Combining N-representability conditions on a budget: 8 electrons in 7 orbitals of triplet sulfurous acid

Triplet sulfurous acid (H₂O₃S, SMILES OS(=O)O, with its heavy atoms numbered from the left). Bond lengths in Å: O1–S 1.80; S–O3 1.45; S–O4 1.78. We keep 8 electrons in 7 localized ROHF/cc-pVDZ orbitals of the triplet, and freeze the other 34. Filled in the mean field: 1 = σ(S–O3), 2 = σ(O1–S), 3 = π(S–O3). Half filled: 4 = σ*(O1–S–O4), 5 = π*(S–O3). Empty: 6 = σ*′(O1–S–O4), 7 = σ*(S–O3).

H = Σ h_pq E_pq + ½ Σ (pq|rs)(E_pq E_rs − δ_qr E_ps), where E_pq = a_p†a_q + b_p†b_q, and a and b annihilate up and down electrons. Our bounds are for this finite model, defined by these rounded integrals, with h_pq = h_qp, (pq|rs) = (qp|rs) = (rs|pq) and all others zero. Repulsion integrals under 12 were replaced by their mean field. All energies are in millihartree.
h11 = −4455, h22 = −3294, h33 = −3482, h44 = −2550, h55 = −2973, h66 = −2686, h77 = −3027, h12 = −77, h14 = −121, h16 = 52, h17 = 174, h24 = 54, h26 = 311, h27 = −107, h35 = 103, h46 = −146, h47 = 150, h67 = 47
(11|11) = 813, (11|22) = 320, (11|33) = 596, (11|44) = 302, (11|55) = 440, (11|66) = 407, (11|77) = 624, (22|22) = 610, (22|33) = 280, (22|44) = 386, (22|55) = 350, (22|66) = 440, (22|77) = 332, (33|33) = 578, (33|44) = 269, (33|55) = 419, (33|66) = 348, (33|77) = 506, (44|44) = 428, (44|55) = 345, (44|66) = 388, (44|77) = 318, (55|55) = 433, (55|66) = 379, (55|77) = 423, (66|66) = 440, (66|77) = 392, (77|77) = 544
(13|13) = 66, (14|14) = 14, (15|15) = 14, (16|16) = 18, (17|17) = 142, (24|24) = 92, (25|25) = 16, (26|26) = 88, (27|27) = 14, (35|35) = 116, (37|37) = 29, (45|45) = 41, (46|46) = 83, (47|47) = 24, (56|56) = 15, (57|57) = 23, (67|67) = 25
(11|14) = 61, (11|17) = −104, (11|24) = −24, (11|26) = −70, (11|27) = 39, (11|35) = −81, (11|47) = −60, (22|16) = −32, (22|17) = 44, (22|24) = 92, (22|26) = 20, (22|35) = 54, (22|46) = 102, (22|47) = 16, (22|67) = −24, (33|14) = 41, (33|17) = −96, (33|24) = −20, (33|26) = −51, (33|27) = 28, (33|35) = −113, (33|47) = −48, (44|14) = −18, (44|17) = 34, (44|24) = −27, (44|27) = −12, (44|35) = 51, (44|46) = −28, (44|47) = 23, (55|24) = −33, (55|26) = −54, (55|35) = 14, (66|17) = 30, (66|26) = −17, (66|35) = 31, (66|46) = 12, (77|14) = 40, (77|17) = −71, (77|24) = −28, (77|26) = −62, (77|27) = 21, (77|35) = −49, (77|47) = −33
(12|17) = 15, (12|26) = −12, (13|45) = −18, (13|57) = 31, (14|17) = −31, (14|35) = −25, (15|37) = 19, (16|24) = −15, (16|46) = −19, (16|67) = 15, (17|26) = −15, (17|35) = 97, (17|47) = 29, (24|26) = 56, (24|46) = 68, (24|67) = −12, (25|45) = −19, (26|35) = −12, (26|46) = 19, (27|47) = −12, (34|45) = 17, (35|47) = 26, (46|67) = −14

What is the best lower bound on the energy E of the lowest triplet that we can find, if the conditions that we add to P, Q and G may cost 4000 in all? The variational 2-RDM (two-electron reduced density matrix) lower bound, or bootstrap, is a semidefinite program. Its unknowns are the one- and two-body moments (expectation values), and it minimizes ⟨H⟩ under conditions that the true state meets. The moments that it finds, the minimizer, need not be those of any state. They can be taken real, and averaged over spin rotations and the changes of orbitals' signs that leave H unchanged. For an open shell, averaging over rotations makes the program smaller but the bound weaker. We start with the sum rules ⟨N⟩ = 8, ⟨E_pq N⟩ = 8⟨E_pq⟩ and ⟨S²⟩ = 2, and with ⟨O†O⟩ ≥ 0 for every O that removes two electrons (the P condition), adds two (Q) or moves one (G).

For orbital 1, say, α1 = a1†a1, β1 = b1†b1, α1′ = 1 − α1, n1 = E11, m1 = 2 − n1, q1 = n1 − 1, S1 is its spin, and z1, s1 and d1 project on zero, single and double occupation. A configuration lists the number of electrons in each orbital. The upper bound comes from a truncated configuration-interaction (CI) trial state, here multireference CISD (up to two electrons moved from 2221100 or 2121110), at −16986.225. Its main configurations, with their weights rounded down, are 2221100 97.0%, 2121110 0.96%, 1211201 0.57%, 2021120 0.33%, 0221102 0.31%, 2022110 0.15%. We build several such states with the help of full CI, which is affordable here, and pick one with a small error. Full CI also guides the search, by showing how much is left to gain. Numbers are computed in floating point unless they are called proved. Proved bounds are rounded outwards. Unproved energies and gains can be off by 1 in their last digit, as we round them so that they add up. Working uses the printed numbers, an expectation value given without working uses the unrounded moments, and a 0 may be a small number rounded.

P, Q and G give −16996.275, which leaves a gap of 10.050. We show a few of the moments, rounded, in units of 10⁻⁴. We mostly pick ones that differ a lot from the trial state's, or that a test below depends on.
moment | meaning | trial state | minimizer
d6 | σ*′(O1–S–O4) doubly occupied | 39 | 117
m1n6 | holes in σ(S–O3) times electrons in σ*′(O1–S–O4) | 10 | 249
m2n6 | holes in σ(O1–S) times electrons in σ*′(O1–S–O4) | 275 | 424
n6n7 | electrons in σ*′(O1–S–O4) times electrons in σ*(S–O3) | 3 | 299
S2·S5 | spin correlation of σ(O1–S) and π*(S–O3) | 21 | 54
S5·S6 | spin correlation of π*(S–O3) and σ*′(O1–S–O4) | 17 | 52
E62 | an electron from σ(O1–S) to σ*′(O1–S–O4) | −107 | −105
Against the trial state, the minimizer changes the terms of H that move no electrons by +13.98. Among the others, it saves most on moving an electron from σ(O1–S) to σ*′(O1–S–O4) (−2.94), then two electrons from σ(S–O3) and π(S–O3) to π*(S–O3) and σ*(S–O3) (−2.91), then a pair from σ(O1–S) to σ*′(O1–S–O4) (−2.80).

Erdahl's T1 condition is ⟨O†O + OO†⟩ ≥ 0 for any sum O of products of three annihilators. The three-body terms cancel. T2 is like T1, but for products of a creator followed by two annihilators. The negative eigenvalues of the whole T1 matrix, over spin orbitals, add up to −2107 in those units, with most weight on products of the orbitals 246 (12%), 247 (7%), 146 (7%) and 256 (5%). Those of T2 add up to −9287, led by 6†46 (4%), 6†26 (3%), 2†24 (3%) and 6†47 (2%).

To find the numbered tests, we scan thousands of simple inequalities at the minimizer, and pick a few that it breaks, favouring short ones with a large estimated gain.

(1) The spin of π*(S–O3) can couple to σ(O1–S) only while that holds one electron, and S2·S5 is −¾ in a singlet and ¼ in a triplet. So S2·S5 ≤ ¼ s2.
⟨¼ s2 − S2·S5⟩ = ¼(79) − 54 ≈ −34, which is impossible. The trial state gives 7.5.

(2) An odd number of electrons in σ(O1–S), σ*(O1–S–O4) and σ*′(O1–S–O4) leaves a net spin. With Y = m2 − q4 − n6 and T = S2 + S4 + S6, Y + 2Tz is odd, so its square is at least 1, and averaging over rotations gives 3Y² + 4T² ≥ 3.
⟨Y²⟩ = ⟨1 + m2 + n6 + 2 z2 − s4 + 2 d6 − 2 m2q4 − 2 m2n6 + 2 q4n6⟩ = 10000 + 256 + 270 + 2(89) − 9877 + 2(117) − 2(44) − 2(424) + 2(−33) = 59
⟨T²⟩ = ⟨¾ s2 + ¾ s4 + ¾ s6 + 2 S2·S4 + 2 S2·S6 + 2 S4·S6⟩ = ¾(79) + ¾(9877) + ¾(37) + 2(−67) + 2(10) + 2(−83) ≈ 7215
⟨3Y² + 4T² − 3⟩ = 3(59) + 4(7215) − 30000 = −963, which is impossible. The trial state gives 42.

(3) W = S4·S6 − 2 S5·S6 vanishes unless σ*′(O1–S–O4) has an unpaired electron. If only orbital 4 has one too, W ≥ −¾, and if only 5 has, W ≥ −½. If both have, W is −¼ in the quartet and ¼ ± ½√7 in the doublets. So, rounding down, W ≥ −(9/8) s6.
⟨(9/8) s6 + S4·S6 − 2 S5·S6⟩ = (9/8)(37) + (−83) − 2(52) ≈ −145, which is impossible. The trial state gives 44.

(4) While π*(S–O3) holds one electron, the other orbitals have spin ½ or 3/2, to make 1 in all. Then S5·S = ½(S² + S5² − (S − S5)²) is 1 or −½. So S5·S ≤ s5.
⟨S5·S⟩ = ⟨¾ s5 + S1·S5 + S2·S5 + S3·S5 + S4·S5 + S5·S6 + S5·S7⟩ = ¾(9879) + 31 + 54 + (−8) + 2465 + 52 + 7 ≈ 10010
⟨s5 − S5·S⟩ = 9879 − 10010 = −131, which is impossible. The trial state gives 0.

T2′ extends T2 by letting each of its two squares add its own single annihilators, on any of the same orbitals, to O. Braces limit O to some orbitals. Three sets in braces give the orbitals for each of O's three factors. Doublet or quartet limits O to that spin. We can ask that a few orbitals have a positive reduced density matrix, with only the electron numbers and spins that the other orbitals can complete. Its higher moments are new unknowns, shared with any other condition on those orbitals.
A condition's cost is its number of Lagrange multipliers: one for an equation or inequality, and r(r + 1)/2 for each spin block with r rows, which makes 3724 for P, Q and G. Its least eigenvalue is that of its matrix at the current minimizer, in the moments' units, with a row for each distinct product of operators. Its gain is the rise in the bound when we add it and solve again. A density matrix has a row for each allowed state. Higher moments are chosen to make the least eigenvalue as large as possible, even where kept conditions share them.
These are the candidates, each tried on its own. Some come from the tests. The others are of types drawn at random, with any orbitals picked from many choices for a large estimated gain, at this minimizer or at the one with another candidate added.
condition | cost | least eigenvalue | gain
(a) (4) alone | 1 | – | 0.810
(b) density matrix of {2,4,6} | 104 | −4.5 | 2.093
(c) quartet T1 | 630 | −50 | 1.618
(d) density matrix of {1,3,4,5} | 878 | −1.1 | 1.128
(e) T2′ on {1,3,5}†{1,7}{1,3,4} | 1066 | −54 | 1.053
(f) quartet T2 on {1,2,4,6,7} | 1275 | −82 | 3.532
(g) T1 on {2,6,7}{4,5,7}{1,2,4,5,6} | 1602 | −54 | 2.629
(h) T2 on {2,4,6}†{2,6,7}{1,2,4,6,7} | 2394 | −73 | 3.091

Do the gains add? We try some pairs.
conditions | cost | sum of their gains | gain together
(a) and (c) | 631 | 2.428 | 1.945
(a) and (e) | 1067 | 1.863 | 1.385
(b) and (g) | 1706 | 4.722 | 3.484
(b) and (h) | 2498 | 5.184 | 3.344
(c) and (d) | 1508 | 2.746 | 2.622
(c) and (g) | 2232 | 4.247 | 2.986
(c) and (h) | 3024 | 4.709 | 3.420
(d) and (e) | 1944 | 2.181 | 1.539
(d) and (g) | 2480 | 3.757 | 3.190
(e) and (f) | 2341 | 4.585 | 4.104
(e) and (h) | 3460 | 4.144 | 3.738
(g) and (h) | 3996 | 5.720 | 3.939
Of these pairs, (b) and (h) overlap most, by 1.840. No pair gains much more than its parts.

These are all the combinations that fit the budget and leave no room for another candidate.
conditions | cost | sum of their gains | gain together
(a), (b), (c), (d), (e) and (f) | 3954 | 10.234 | 5.021
(a), (b), (c), (d) and (g) | 3215 | 8.278 | 4.294
(a), (b), (c), (e) and (g) | 3403 | 8.203 | 4.112
(a), (b), (c), (f) and (g) | 3612 | 10.682 | 4.865
(a), (b), (c) and (h) | 3129 | 7.612 | 3.723
(a), (b), (d), (e) and (g) | 3651 | 7.713 | 4.172
(a), (b), (d), (f) and (g) | 3860 | 10.192 | 5.257
(a), (b), (d) and (h) | 3377 | 7.122 | 4.290
(a), (b), (e) and (h) | 3565 | 7.047 | 3.995
(a), (b), (f) and (h) | 3774 | 9.526 | 4.345
(a), (c), (d) and (h) | 3903 | 6.647 | 4.417
(a), (e), (f) and (g) | 3944 | 8.024 | 5.004
(a), (g) and (h) | 3997 | 6.530 | 4.099
We keep (a), (b), (d), (f) and (g). Adding up the separate gains would have chosen (a), (b), (c), (f) and (g), and lost 0.392.

The gap is now 4.793. What is still wrong with the minimizer? The unit is now 10⁻⁵.
moment | meaning | trial state | minimizer
m3n6 | holes in π(S–O3) times electrons in σ*′(O1–S–O4) | 28 | 1548
m3n7 | holes in π(S–O3) times electrons in σ*(S–O3) | 920 | 1749
n6n7 | electrons in σ*′(O1–S–O4) times electrons in σ*(S–O3) | 31 | 1474
S3·S7 | spin correlation of π(S–O3) and σ*(S–O3) | 122 | 234
E51E73 | electrons from σ(S–O3) to π*(S–O3) and from π(S–O3) to σ*(S–O3) | 3249 | 551
Against the trial state, the minimizer changes the terms of H that move no electrons by +7.74. Among the others, it saves most on moving two electrons from σ(S–O3) and π(S–O3) to π*(S–O3) and σ*(S–O3) (−2.52), then two electrons from π(S–O3) and σ*(O1–S–O4) to π*(S–O3) and σ*(S–O3) (−0.99), then a pair from σ(O1–S) to σ*′(O1–S–O4) (−0.96).

The negative eigenvalues of T1 add up to −5312, led by 367 (8%), 346 (8%), 137 (7%) and 557 (7%). Those of T2 add up to −27834, led by 2†36 (3%), 3†37 (2%), 3†17 (2%) and 3†13 (2%).

(5) This tests the amplitude for moving an electron from σ(S–O3) to σ*(O1–S–O4) with the T1 operators u = a1a3a7 and v = a3a4a7, writing (u,v) for ⟨u†v + vu†⟩.
(u,u) = ⟨α1α3α7 + α1′α3′α7′⟩ = ⟨½ n7 + ¼ m1m3 − ¼ m1n7 − ¼ m3n7 + ⅓ S1·S3 + ⅓ S1·S7 + ⅓ S3·S7⟩ = ½(2073) + ¼(1030) − ¼(2454) − ¼(1749) + ⅓(−334) + ⅓(−430) + ⅓(234) ≈ 67
(v,v) = ⟨α3α4α7 + α3′α4′α7′⟩ = ⟨¼ m3 + ¼ n7 − ¼ m3q4 − ¼ m3n7 + ¼ q4n7 + ⅓ S3·S4 + ⅓ S3·S7 + ⅓ S4·S7⟩ = ¼(1527) + ¼(2073) − ¼(78) − ¼(1749) + ¼(−65) + ⅓(−130) + ⅓(234) + ⅓(−57) ≈ 443
(u,v) = ⟨a4†a1α3′ − a4†a1α7⟩ = ⟨⅙ E41m3 − ⅙ E41n7 + ⅙ E43E31 + ⅙ E71E47⟩ = ⅙(−89) − ⅙(−454) + ⅙(359) + ⅙(648) ≈ 229
For O = 2u − v, (O,O) = 4(67) + 443 − 4(229) = −205, which is impossible. The trial state gives 267.

(6) The spin of π(S–O3) can couple to σ*(S–O3) only while that holds one electron. So S3·S7 ≤ ¼ s7.
⟨¼ s7 − S3·S7⟩ = ¼(843) − 234 = −23.25, which is impossible. The trial state gives 64.

Leaving out each addition in turn would lose 0.060, 0.037, 0.484, 1.203 and 0.372. For comparison, P, Q and G would leave 4.458 with all of T1 at a cost of 6958, or 0.673 with all of T2′ at a cost of 74781.

For the member of the multiplet with Sz = S, which S₊ annihilates, instead of the average over rotations, P, Q and G alone would cost 10675 and leave an energy gap of 2.531.

For the conditions that we kept, the Lagrange multipliers write H as a constant plus terms with nonnegative expectation values (a sum-of-squares certificate, too long to print). Rounding them and the trial state, checking in exact arithmetic and rounding the result outwards proves −16991.019 ≤ E ≤ −16986.225.
Evaluating the certificate in the trial state shows where the remaining gap is, rounded so as to add up: 0.274 in P, 1.037 in Q, 1.940 in G, 0.055 in the density matrix of {2,4,6}, 0.381 in the density matrix of {1,3,4,5}, 0.731 in quartet T2 on {1,2,4,6,7} and 0.375 in T1 on {2,6,7}{4,5,7}{1,2,4,5,6}. The other condition has under 0.001. Full CI gives −16986.587, so 0.362 of the gap is the trial state's own error.